A Delsarte–Yudin test of the axes through the 3-element subsets of 9 objects as a ground state of exp(−2r)/r on ℝP⁷

N = 84 undirected axes in ℝ⁸ act as classical particles. Two at an angle θ have the distance r = sin θ. The energy E sums exp(−2r)/r over all 3486 pairs, and E₀ is its minimum. The candidate is the axes through the vectors in ℝ⁹ with 3 entries 6 and 6 entries −3, normalized, in the hyperplane of zero sum.

Bounds are rounded outwards (lower ones down, upper ones up). Unlike other decimals, differences from a bound (also as percentages) use its printed value.

Each has squared length 162. Moving j of the positive entries, in C(3, j) C(6, j) ways, lowers the dot product by 81j, so the inner product of the unit vectors is 1 − (1/2)j. For axes these inner products are squared.

Write exp(−2r)/r as f(t), with t = cos²θ. The zonal polynomials of ℝP⁷ are P₁ = (8t − 1)/7, P₂ = (40t² − 20t + 1)/21, P₃ = (896t³ − 840t² + 180t − 5)/231, … Decimals are calculated from unrounded values, and then rounded.
t | partners n | f | P₁ | P₂ | P₃
0 | 45 | 0.1353353 | −1/7 | 1/21 | −5/231
1/4 | 38 | 0.204291 | 1/7 | −1/14 | 1/154
So E/N = ½ Σ n f = 6.926573. The candidate's structure factors S_k = 1 + Σ n P_k are S₁ = 0, S₂ = 3/7, S₃ = 3/11, so it's a 1-design. Any configuration's S_k are sums of squares, and for h = Σ c_k P_k,
2E/N = 84c₀ − h(1) + Σ n (f − h) + Σ_(k≥1) c_k S_k.
A bound needs h ≤ f and c₁, c₂, … ≥ 0.

Interpolating f at its own 0, 1/4, 1/4 gives Newton coefficients 0.1353353, 0.2758229, 0.3850641, and h = 0.1722198 + 0.3255778 P₁ + 0.2021587 P₂. It proves E₀/N ≥ 6.8832, and misses the candidate by (c₂S₂)/2 ≈ 0.043.

In an ideal 2-design, the 83 partners would have Σt = 19/2, Σt² = 43/20. Radau quadrature puts them at 0 and the root of 190t − 43, that is at 0, 0.2263, with weights 41.02, 41.98. Let h touch f nearby. The divided differences of f at 0, 2/9, 2/9 are
order 0: 0.1353353, 0.194334, 0.194334
order 1: 0.2654942, 0.345283
order 2: 0.3590498
Newton's products expand as
t = 1/8 + (7/8) P₁
t(t − 2/9) = 7/720 + (35/144) P₁ + (21/40) P₂
So h = 0.1720128 + 0.3195765 P₁ + 0.1885011 P₂. The slack f − h = t(t − 2/9)² f⁽³⁾(ξ)/6 is nonnegative, like every derivative of f. Hence E₀/N ≥ (84c₀ − h(1))/2 ≈ (84 × 0.1720128 − 0.6800904)/2, and
6.8844 ≤ E₀/N ≤ 6.9266.

These bounds differ by 0.0422, which is 11% of the 0.396 saved over random positions. Of the slack, 4.0% comes from t = 1/4 and 96.0% from S₂. The candidate is not a ground state: numerical descent reaches a verified E/N ≤ 6.8926, which is below the candidate's E/N by 0.0340, or 81% of the gap. So 6.8844 ≤ E₀/N ≤ 6.8926.

Lower degrees give 6.71 (degree 1, contacts at 0.114).